From D towards DQG, one inequality at a time: nitryl fluoride (NO₂F), (4e, 4o)

The model geometry is planar C2v, with these bond lengths in Å: N–F 1.43; each N–O 1.17. Angle: O1–N–O2 135°. H is the Coulomb Hamiltonian of 4 electrons in the 4 natural orbitals of a ¹A₁ CASSCF/cc-pVDZ solution, with 14 inner orbitals (7 a₁, 2 b₁, 5 b₂) kept full. This finite model is defined by its integrals in double precision, and its lower bounds say nothing about the continuum.

Orbitals (C2v labels; main atomic weights):
1 (a₁): σ(N–F); F 2p 65%, N 2p 22%
2 (a₂): nonbonding π; O 2p 99%
3 (b₁): π*(N–O); O 2p 53%, N 2p 42%
4 (a₁): σ*(N–F); N 2p 33%, F 2p 32%, N 2s 15%

The determinant Φ with occupations |2200⟩ lies at −303.4273 hartree. E is H's lowest singlet eigenvalue, in millihartree (mEh) from there, and −E will be called the correlation energy. Starting from the D lower bound, how much does each short violated inequality of type Q or G buy?

Energy bounds are rounded outwards (lower ones down, upper ones up). The gaps and percentages that follow come from the printed numbers.

⟨H⟩ is linear in the one- and two-electron density matrices (the moments), so its minimum under conditions that every state obeys is a lower bound, here certified in interval arithmetic. The minimizing moments are called the optimum. With annihilators a, occupations n = a†a and their total N, ⟨B†B⟩ ≥ 0 for any linear combination B of monomials aa (D), a†a† (Q) or a†a (G). The moments are spin-invariant, and obey the sum rules ⟨X(N − 4)⟩ = ⟨XS_z⟩ = 0 for X = 1 or a†a.

Full CI (8 ¹A₁ functions) gives a state Ψ with the leading weights |2200⟩ 0.9241, |2020⟩ 0.0497, |0202⟩ 0.0249, |0022⟩ 0.0013 and occupations 1.948, 1.898, 0.102, 0.052. Ψ proves E ≤ −81.6552 and is numerically exact, so a lower bound's gap to that is its own slack. D gives E ≥ −717.8, a gap of 779% of the correlation energy, and DQG gives E ≥ −81.8143 (0.19%, in 0.03 s). Each step below finds a few monomials that expose a violation in the last optimum, imposes the condition on all their combinations (a small block of its matrix), and minimizes again. Progress is given as a share of the way from D to DQG. Moments are uncertified, and those of the D optimum include the occupations 1.887, 2.000, 0.000, 0.113.

Step 1. The optimum violates Q on orbital 2 [nonbonding π]. For B = a†₂↑a†₂↓, B†B = (1−n₂↑)(1−n₂↓) = 1 − n₂↑ − n₂↓ + n₂↑n₂↓ has the mean 0.051 in Ψ, but −1.000 in that optimum. Then E ≥ −311.1, up by 406.7, and 64% of the way.

Step 2. The optimum violates Q on orbital 1 [σ(N–F)]. For B = a†₁↑a†₁↓, B†B = (1−n₁↑)(1−n₁↓) = 1 − n₁↑ − n₁↓ + n₁↑n₁↓ has the mean 0.026 in Ψ, but −0.857 in that optimum. Then E ≥ −229.9, up by 81.2, and 77% of the way.

Step 3. The optimum violates G on orbitals 1 [σ(N–F)] and 2 [nonbonding π]. Take B₁ = a†₂↑a₁↓ and B₂ = a†₁↑a₂↓.
rounded mean of | Ψ | after step 2
B₁†B₁ = n₁↓(1−n₂↑) = n₁↓ − n₁↓n₂↑ | 0.050 | 0.094
B₂†B₂ = (1−n₁↑)n₂↓ = n₂↓ − n₁↑n₂↓ | 0.025 | −0.098
B₁†B₂ = a†₁↓a₂↑a†₁↑a₂↓ = −a†₁↑a†₁↓a₂↓a₂↑ | −0.001 | −0.753
The last column's −0.098 for B₂ is already impossible, and the cross term makes it worse. For B = B₁ + B₂, ⟨B†B⟩ = 0.094 − 0.098 − 2×0.753 = −1.510, against 0.073 in Ψ. Then E ≥ −194.4, up by 35.5, and 82% of the way.

Step 4. The optimum violates Q on orbitals 1 [σ(N–F)] and 4 [σ*(N–F)]. Take B₁ = a†₁↑a†₁↓ and B₂ = a†₁↑a†₄↓.
rounded mean of | Ψ | after step 3
B₁†B₁ = (1−n₁↑)(1−n₁↓) = 1 − n₁↑ − n₁↓ + n₁↑n₁↓ | 0.026 | 0.061
B₂†B₂ = (1−n₁↑)(1−n₄↓) = 1 − n₁↑ − n₄↓ + n₁↑n₄↓ | 0.000 | −0.036
B₁†B₂ = −(1 − n₁↑)a†₄↓a₁↓ | 0.000 | −0.191
The last column's −0.036 for B₂ is already impossible, and the cross term makes it worse. For B = B₁ + B₂, ⟨B†B⟩ = 0.061 − 0.036 − 2×0.191 = −0.357, against 0.026 in Ψ. Then E ≥ −131.5, up by 62.9, and 92% of the way.

Step 5. The optimum violates Q on orbitals 2 [nonbonding π] and 3 [π*(N–O)]. Take B₁ = a†₃↑a†₃↓ and B₂ = a†₂↑a†₂↓.
rounded mean of | Ψ | after step 4
B₁†B₁ = (1−n₃↑)(1−n₃↓) = 1 − n₃↑ − n₃↓ + n₃↑n₃↓ | 0.949 | 0.963
B₂†B₂ = (1−n₂↑)(1−n₂↓) = 1 − n₂↑ − n₂↓ + n₂↑n₂↓ | 0.051 | 0.025
B₁†B₂ = a₃↓a₃↑a†₂↑a†₂↓ = a†₂↑a†₂↓a₃↓a₃↑ | −0.220 | −0.317
For B = B₁ + 3B₂, the last column gives ⟨B†B⟩ = 0.963 + 9×0.025 − 6×0.317 = −0.714, against 0.088 in Ψ. Then E ≥ −113.6, up by 17.9, and 95% of the way.

Step 6. The optimum violates G on orbitals 1 [σ(N–F)] and 4 [σ*(N–F)]. Take B₁ = a†₄↓a₁↓ and B₂ = a†₁↑a₄↑.
rounded mean of | Ψ | after step 5
B₁†B₁ = n₁↓(1−n₄↓) = n₁↓ − n₁↓n₄↓ | 0.974 | 0.919
B₂†B₂ = (1−n₁↑)n₄↑ = n₄↑ − n₁↑n₄↑ | 0.026 | 0.004
B₁†B₂ = a†₁↓a₄↓a†₁↑a₄↑ = a†₁↑a†₁↓a₄↓a₄↑ | −0.160 | −0.272
For B = B₁ + 3B₂, the last column gives ⟨B†B⟩ = 0.919 + 9×0.004 − 6×0.272 = −0.677, against 0.248 in Ψ. Then E ≥ −101.0, up by 12.6, and 97% of the way.

Step 7. The optimum violates G on orbitals 1 [σ(N–F)], 2 [nonbonding π] and 4 [σ*(N–F)]. Take B₁ = a†₁↑a₄↓ and B₂ = a†₂↑a₂↓.
rounded mean of | Ψ | after step 6
B₁†B₁ = (1−n₁↑)n₄↓ = n₄↓ − n₁↑n₄↓ | 0.026 | 0.038
B₂†B₂ = (1−n₂↑)n₂↓ = n₂↓ − n₂↑n₂↓ | 0.000 | 0.002
B₁†B₂ = a†₄↓a₁↑a†₂↑a₂↓ = −a†₂↑a†₄↓a₂↓a₁↑ | 0.000 | −0.038
In the last column the cross term's size exceeds the Cauchy–Schwarz limit √(0.038×0.002) = 0.009. For B = B₁ + B₂, ⟨B†B⟩ = 0.038 + 0.002 − 2×0.038 = −0.036, against 0.026 in Ψ. Then E ≥ −99.5, up by 1.5, and 97% of the way.

Step 8. The optimum violates Q on orbitals 1 [σ(N–F)] and 4 [σ*(N–F)]. Take B₁ = a†₄↑a†₄↓ and B₂ = a†₁↑a†₁↓.
rounded mean of | Ψ | after step 7
B₁†B₁ = (1−n₄↑)(1−n₄↓) = 1 − n₄↑ − n₄↓ + n₄↑n₄↓ | 0.974 | 0.956
B₂†B₂ = (1−n₁↑)(1−n₁↓) = 1 − n₁↑ − n₁↓ + n₁↑n₁↓ | 0.026 | 0.011
B₁†B₂ = a₄↓a₄↑a†₁↑a†₁↓ = a†₁↑a†₁↓a₄↓a₄↑ | −0.160 | −0.209
For B = B₁ + 3B₂, the last column gives ⟨B†B⟩ = 0.956 + 9×0.011 − 6×0.209 = −0.199, against 0.248 in Ψ. Then E ≥ −92.4, up by 7.1, and 98% of the way.

Step 9. The optimum violates Q on orbitals 1 [σ(N–F)] and 4 [σ*(N–F)]. Take B₁ = a†₄↑a†₄↓, B₂ = a†₁↑a†₁↓ and B₃ = a†₁↑a†₄↓.
rounded mean of | Ψ | after step 8
B₁†B₁ = (1−n₄↑)(1−n₄↓) = 1 − n₄↑ − n₄↓ + n₄↑n₄↓ | 0.974 | 0.967
B₂†B₂ = (1−n₁↑)(1−n₁↓) = 1 − n₁↑ − n₁↓ + n₁↑n₁↓ | 0.026 | 0.033
B₃†B₃ = (1−n₁↑)(1−n₄↓) = 1 − n₁↑ − n₄↓ + n₁↑n₄↓ | 0.000 | 0.003
B₁†B₂ = a₄↓a₄↑a†₁↑a†₁↓ = a†₁↑a†₁↓a₄↓a₄↑ | −0.160 | −0.178
B₁†B₃ = −(1 − n₄↓)a†₁↑a₄↑ | 0.000 | −0.079
B₂†B₃ = −(1 − n₁↑)a†₄↓a₁↓ | 0.000 | −0.011
For B = B₁ + 3B₂ + 3B₃, the last column gives ⟨B†B⟩ = 0.967 + 9×0.033 + 9×0.003 − 6×0.178 − 6×0.079 − 18×0.011 = −0.449, against 0.248 in Ψ. Then E ≥ −85.0, up by 7.4, and 99.5% of the way.

Step 10. The optimum violates G on orbitals 1 [σ(N–F)], 2 [nonbonding π] and 4 [σ*(N–F)]. Take B₁ = a†₂↓a₁↓, B₂ = a†₂↓a₄↓ and B₃ = a†₁↑a₂↑.
rounded mean of | Ψ | after step 9
B₁†B₁ = n₁↓(1−n₂↓) = n₁↓ − n₁↓n₂↓ | 0.050 | 0.040
B₂†B₂ = (1−n₂↓)n₄↓ = n₄↓ − n₂↓n₄↓ | 0.001 | 0.019
B₃†B₃ = (1−n₁↑)n₂↑ = n₂↑ − n₁↑n₂↑ | 0.025 | 0.007
B₁†B₂ = (1 − n₂↓)a†₁↓a₄↓ | 0.001 | 0.027
B₁†B₃ = a†₁↓a₂↓a†₁↑a₂↑ = a†₁↑a†₁↓a₂↓a₂↑ | 0.001 | 0.016
B₂†B₃ = a†₄↓a₂↓a†₁↑a₂↑ = a†₁↑a†₄↓a₂↓a₂↑ | 0.000 | −0.010
For B = B₁ − B₂ − B₃, the last column gives ⟨B†B⟩ = 0.040 + 0.019 + 0.007 − 2×0.027 − 2×0.016 − 2×0.010 = −0.040, against 0.072 in Ψ. Then E ≥ −85.0, with no visible gain.

Some later steps, taken in the same way:
step | type | the block's lowest eigenvalue | E ≥ | of the way | gap over −E
15 | Q | −0.0015 | −82.1 | 99.96% | 0.54%
20 | G | −0.000047 | −82.0 | 99.97% | 0.42%
21 | G | −0.000006 | −82.0 | 99.97% | 0.42%

At step 10, withdrawing the block of step 1, 2, 3, 4, 5, 6, 7, 8, 9 or 10 would cost under 0.1, under 0.1, under 0.1, under 0.1, 19.8, 11.8, 0.4, under 0.1, 7.4 or under 0.1 mEh. After step 21 the search finds nothing more to add. After step 21, the whole matrices still have an eigenvalue of −0.00008 in Q and −0.00032 in G.